Closed-form bounds for a C₂₃H₁₇ radical with four hexagons in the Hubbard model

The molecule is C₂₃H₁₇, with the SMILES [CH2]c1cccc2cc3cc(C=Cc4ccccc4)ccc3cc12. Its 23 carbons, numbered in that order, have one π orbital each, and the 26 bonds are 1–2–…–18, 19–20–21–22–23, 2–23, 6–23, 8–21, 10–19 and 13–18. The Hamiltonian is H = −t Σ hᵢⱼ + U Σ nᵢ↑nᵢ↓, where hᵢⱼ = Σσ (c†ᵢσ cⱼσ + h.c.) hops along a bond. Here t = 1 and U = 3, so energies are in units of t.

We bracket E₀, the lowest energy of this finite lattice model with 23 π electrons, from the bond graph and its spectrum. Working figures are rounded, while bounds come from interval arithmetic.

Bounds are rounded outwards (lower ones down, upper ones up), and working figures to the nearest. Gaps and percentages come from the printed bounds.

The graph is bipartite, with the 12 atoms 1, 3, 5, 7, 9, 11, 13, 15, 17, 19, 21 and 23 on one sublattice and 11 on the other, so by Lieb's theorem the ground state has spin 1/2. Its adjacency matrix A has one zero eigenvalue, and the others are ±x, where y = x² solves y¹¹ − 26y¹⁰ + 289y⁹ − … − 168 = 0. So x = 2.45416, 2.18925, 2.07557, 1.67402, 1.49608, 1.32720, 1.14198, 1.06617, 1, 0.67092 and 0.42806. Dropping the repulsion gives E₀ ≥ −2Σx ≥ −31.047.

At half filling the repulsion equals 1.5Σ(nᵢ − 1)². Give each atom all of its repulsion and half of each hop. Its d neighbours act as one orbital with hopping √d/2, so that star's lowest energy is 0.75 − √(0.5625 + d). With one of degree 1, 15 of degree 2 and seven of degree 3, E₀ ≥ −0.5000 − 15×0.8508 − 7×1.1375 = −21.2245.

Langer and Mattis's bound splits H − 17.25 by spin, into two copies of Tσ + 0.75Σsᵢ(nᵢσ − ½), where Tσ is one spin's hopping and sᵢ = 2nᵢ,−σ − 1 = ±1 is conserved. With s the diagonal matrix of those signs, each is at least −½tr√(A² + 0.5625 − 0.75(As + sA)). Changing sign on one sublattice reverses only the last term, so by concavity it can be dropped:
E₀ ≥ 17.25 − tr√(A² + 0.5625) ≈ 17.25 − 2(2.5662 + 2.3142 + 2.2069 + 1.8344 + 1.6735 + 1.5245 + 1.3662 + 1.3035 + 1.2500 + 1.0063 + 0.8636) − 0.75 = −19.3186, and the certified bound is E₀ ≥ −19.319.

For upper bounds, let the two spins fill the negative levels of −A with opposite staggered potentials ±Δ. At Δ = 0.9, with ω = √(x² + Δ²), each eigenvalue ±x contributes −x²/ω to the hopping energy and Δ/ω to the total staggered moment.

x | eigenvalues | ω | x²/ω | Δ/ω
2.45416 | 2 | 2.6140 | 2.3041 | 0.3443
2.18925 | 2 | 2.3670 | 2.0248 | 0.3802
2.07557 | 2 | 2.2623 | 1.9043 | 0.3978
1.67402 | 2 | 1.9006 | 1.4745 | 0.4735
1.49608 | 2 | 1.7459 | 1.2820 | 0.5155
1.32720 | 2 | 1.6036 | 1.0984 | 0.5612
1.14198 | 2 | 1.4540 | 0.8969 | 0.6190
1.06617 | 2 | 1.3952 | 0.8147 | 0.6451
1.00000 | 2 | 1.3454 | 0.7433 | 0.6689
0.67092 | 2 | 1.1226 | 0.4010 | 0.8017
0.42806 | 2 | 0.9966 | 0.1839 | 0.9031
0.00000 | 1 | 0.9000 | 0.0000 | 1.0000

The hopping energy is −26.2558, and the moment per atom is m = 0.59220. Each atom's double occupancy is (1 − mᵢ²)/4, and uneven moments only lower the total, so this spin-density wave's repulsion is at most 17.25(1 − m²) ≈ 11.2004, and E₀ ≤ −15.055. A self-consistent unrestricted determinant reaches −15.142, with |n↑ − n↓| = 0.81 (1), 0.64 (12), 0.63 (7, 9, 11), 0.62 (22), 0.61 (3, 5), 0.60 (19, 20), 0.59 (14, 18), 0.57 (4, 16), 0.56 (15, 17), 0.49 (2, 23), 0.48 (10) and 0.47 (6, 8, 13, 21) on the atoms in brackets.

A product of singlets puts the six-electron ground state on the hexagons {2, 3, 4, 5, 6, 23}, {8, 9, 10, 19, 20, 21} and {13, 14, 15, 16, 17, 18} (at most −4.4333 each) and the two-electron one on 11–12 (1.5 − √6.25 = −1.0000), and leaves one electron on each of atoms 1, 7 and 22. The other seven bonds average to zero, so E₀ ≤ −14.299.

With the unrestricted determinant, −19.319 ≤ E₀ ≤ −15.142, a gap of 28% of that state's binding energy from separate atoms. Redoing the closed-form constructions at other U gives:

U | E₀ ≥ | ≤ spin-density wave | ≤ product of singlets | gap to the best of these
0.5 | −28.453 | −28.177 | −23.591 | 0.98%
1 | −26.155 | −25.315 | −21.364 | 3.3%
2 | −22.331 | −19.681 | −17.464 | 13%
4 | −16.916 | −11.945 | −11.834 | 42%
8 | −10.961 | −6.352 | −6.616 | 66%
16 | −6.164 | −3.230 | −3.427 | 80%